Delsarte–Yudin bounds for 46 particles on the sphere S² with the inverse-cube repulsion 1/r³

N = 46 classical particles lie on the unit sphere in ℝ³, and r is the chord between two. The energy E sums 1/r³ over all 1035 pairs, and E₀ is its minimum.

Bounds are rounded outwards (lower ones down, upper ones up). Gaps come from the printed bounds, and shares of the gap are rounded so that they add up.

With t = x·y = 1 − r²/2, a pair has f(t) = 1/(2 − 2t)^(3/2). The zonal polynomials of S² are P₁ = t, P₂ = (3t² − 1)/2, P₃ = (5t³ − 3t)/2, P₄ = (35t⁴ − 30t² + 3)/8, P₅ = (63t⁵ − 70t³ + 15t)/8, P₆ = (231t⁶ − 315t⁴ + 105t² − 5)/16, P₇ = (429t⁷ − 693t⁵ + 315t³ − 35t)/16, … By the addition theorem, each structure factor S_k = 1 + (1/23) Σ_pairs P_k(t) is a sum of squares. For h = Σ c_k P_k,
E = 1058 c₀ − 23 h(1) + Σ_pairs (f − h) + 23 Σ_(k≥1) c_k S_k,
so E₀ ≥ 1058 c₀ − 23 h(1) if h ≤ f and c₁, c₂, … ≥ 0.

Where should h touch f? The uniform moments are ⟨t^j⟩ = 0, 1/3, 0, 1/5, 0, 1/7, 0, 1/9, 0, … If S₁ to S_m vanished, a particle's 45 partners would have Σ t^j = 46⟨t^j⟩ − 1 = −1, 43/3, −1, 41/5, −1, 39/7, −1, 37/9, −1, … up to j = m. Rule m, the Gauss or Radau quadrature for these sums, puts w partners at each root t of a polynomial. As f's derivatives are nonnegative, its Hermite interpolant there is an h ≤ f. Each has c_k ≥ 0, and proves E₀ ≥ 23 Σ w f. The last column is the rule's own 1 + Σ w P_(m+1)(t), which no real configuration can make negative. The table skips some m, and its entries are calculated from the unrounded t and w.
m | polynomial | t (w) | f(t) | lower bound | S_(m+1)
1 | 45t + 1 | −0.022 (45) | 0.3421 | 354 | −21
2 | (t + 1)(33t − 10) | −1 (11.23), 10/33 (33.77) | 0.1250, 0.6076 | 504 | −23
3 | 63t² + 3t − 20 | −0.588 (22.44), 0.540 (22.56) | 0.1767, 1.134 | 679 | −16
4 | (t + 1)(50t² − 17t − 10) | −1 (4.98), −0.308 (22.97), 0.648 (17.06) | 0.1250, 0.2362, 1.696 | 804 | −16
6 | (t + 1)(595t³ − 195t² − 255t + 39) | −1 (2.78), −0.589 (14.65), 0.144 (17.33), 0.773 (10.24) | 0.1250, 0.1765, 0.4465, 3.261 | 1013 | −12
7 | 525t⁴ + 70t³ − 420t² − 30t + 39 | −0.866 (7.7), −0.365 (14.45), 0.292 (14.54), 0.806 (8.31) | 0.1387, 0.2218, 0.5934, 4.126 | 1085.3 | −9.4
9 | 1323t⁵ + 315t⁴ − 1330t³ − 210t² + 255t + 15 | −0.912 (5.12), −0.566 (10.37), −0.057 (12.42), 0.459 (10.75), 0.837 (6.34) | 0.1337, 0.1804, 0.3253, 0.8893, 5.394 | 1157.9 | −5.8
10 | (t + 1)(924t⁵ − 105t⁴ − 840t³ + 70t² + 140t − 5) | −1 (1.16), −0.821 (6.7), −0.443 (10.27), 0.035 (11.28), 0.499 (9.63), 0.843 (5.94) | 0.1250, 0.1439, 0.2039, 0.3732, 0.9969, 5.694 | 1169.9 | −3.2
11 | 1155t⁶ + 693t⁵ − 1260t⁴ − 630t³ + 315t² + 105t − 10 | −0.947 (3.11), −0.727 (6.89), −0.364 (9.59), 0.080 (10.45), 0.513 (9.13), 0.845 (5.82) | 0.1301, 0.1557, 0.2220, 0.4005, 1.042, 5.785 | 1173.0 | 3.4
At m = 12, the rule has a root outside (−1, 1). Rule 11 has S₁₃ = 11, S₁₄ = −2.6, S₁₅ = −3.3, S₁₆ = 1.7, S₁₇ = −0.71.

For an explicit h of degree 6, round the nodes to −1, −0.6, −0.6, 0.1, 0.1, 0.8, 0.8 (doubled where h is tangent). Calculated unrounded and shown to 4 decimals, f's divided differences are
order 0: 0.125, 0.1747, 0.1747, 0.4141, 0.4141, 3.9528, 3.9528
order 1: 0.1242, 0.1638, 0.342, 0.6901, 5.0554, 29.6464
order 2: 0.0989, 0.2546, 0.4974, 6.236, 35.13
order 3: 0.1416, 0.3468, 4.0991, 41.277
order 4: 0.1866, 2.6802, 26.5557
order 5: 1.3853, 17.054
order 6: 8.7048
h = 0.125 + 0.1242(t + 1) + 0.0989(t + 1)(t + 0.6) + 0.1416(t + 1)(t + 0.6)² + 0.1866(t + 1)(t + 0.6)²(t − 0.1) + 1.3853(t + 1)(t + 0.6)²(t − 0.1)² + 8.7048(t + 1)(t + 0.6)²(t − 0.1)²(t − 0.8)
= 0.3327 + 0.8873t − 0.2211t² − 5.161t³ − 1.134t⁴ + 11.8311t⁵ + 8.7048t⁶
= 1.2758 + 2.8612 P₁ + 3.3497 P₂ + 3.1939 P₃ + 2.454 P₄ + 1.5024 P₅ + 0.6029 P₆.
Here f − h = (t + 1)(t + 0.6)²(t − 0.1)²(t − 0.8)² f⁽⁷⁾(ξ)/5040 ≥ 0, h(1) = 15.24 and E₀ ≥ 999.

Rule 11 violates S₁₄ ≥ 0. Linear programs go further, with h ≤ f proved in interval arithmetic.
degree | k > 11 held at S_k ≈ 0 | nearest shells t (w) with w ≥ 0.01, uncertified | lower bound | next S_k ≤ −0.002 (k ≤ 32) | seconds
14 | 14 | 0.083 (10.36), 0.514 (9.1), 0.845 (5.82) | 1173.1 | S₁₅ = −5.8 | 0.08
15 | 14, 15 | 0.105 (9.52), 0.518 (8.94), 0.845 (5.8) | 1173.5 | S₁₆ = −4.8 | 0.1
16 | 14, 15, 16 | 0.152 (7.15), 0.522 (8.68), 0.845 (5.77) | 1174.04 | S₁₇ = −5.4 | 0.07
17 | 14, 15, 16, 17 | 0.26 (3.89), 0.531 (8.1), 0.846 (5.74) | 1174.59 | S₁₈ = −4.5 | 0.08
32 | 14, 15, 16, 17, 18, 19, 20, 23, 24, 28, 29, 30, 31, 32 | 0.436 (4.9), 0.568 (4.86), 0.847 (5.67) | 1175.53 | – | 0.1

The best of 1000 numerical descents has, numerically, the point group C2, 23 kinds of site and the Delaunay coordinations 5 (×12), 6 (×34), with t from −1 to 0.873. Its verified energy gives 1175.53 ≤ E₀ ≤ 1183.92. Relative to the upper bound, the gap is 70% at degree 1, 57% at 2, 43% at 3, 32% at 4, 14% at 6, 8.3% at 7, 2.2% at 9, 1.2% at 10, 0.92% at 11, 0.91% at 14, 0.88% at 15, 0.83% at 16, 0.79% at 17 and 0.71% at 32.

Of the remaining gap of 8.39, Σ (f − h) supplies 49.1% (all shares are uncertified, and from unrounded values). Here the trial's pairs are assigned to the relaxed optimum's nearest shell in t, for the first 7 of 14:
r | partners, relaxed | partners, trial | share of gap
0.554 | 5.67 | 5.74 | 46.1%
0.929 | 4.86 | 4.87 | 2.2%
1.062 | 4.90 | 3.04 | under 0.1%
1.097 | 0.16 | 2.26 | 0.1%
1.348 | 7.69 | 7.26 | 0.6%
1.490 | 3.98 | 4.13 | 0.1%
1.630 | 1.17 | 2.39 | under 0.1%
The S_k supply 50.9%, with 21.0% from those that the next table leaves out. Forbidding P_k at degree 32 adds the last column to the relative gap. A 0 means zero within the solvers' tolerance.
k | c_k | relaxed S_k | trial S_k | share of gap | loss
1 | 4.11 | 0 | 4.4×10⁻⁶ | under 0.1% | 85%
2 | 5.09 | 0 | 0.00054 | 0.7% | 65%
8 | 1.15 | 0 | 0.017 | 5.3% | 6.2%
9 | 0.605 | 0 | 0.033 | 5.5% | 3.3%
10 | 0.252 | 0 | 0.047 | 3.2% | 1.2%
11 | 0.0667 | 0 | 0.63 | 11.6% | 0.21%
12 | 0 | 6.2 | 5.9 | 0% | 0
13 | 0 | 4.6 | 2.9 | 0% | 0
14 | 0.0236 | 0 | 0.55 | 3.6% | 0.092%

No slack term can exceed the gap, so a ground state has every r ≥ 0.34 (by interval bounds on the last f − h; the trial's least is 0.504) and S₁ ≤ 8.39/(23c₁) ≤ 0.089, or |Σx| ≤ 2.1.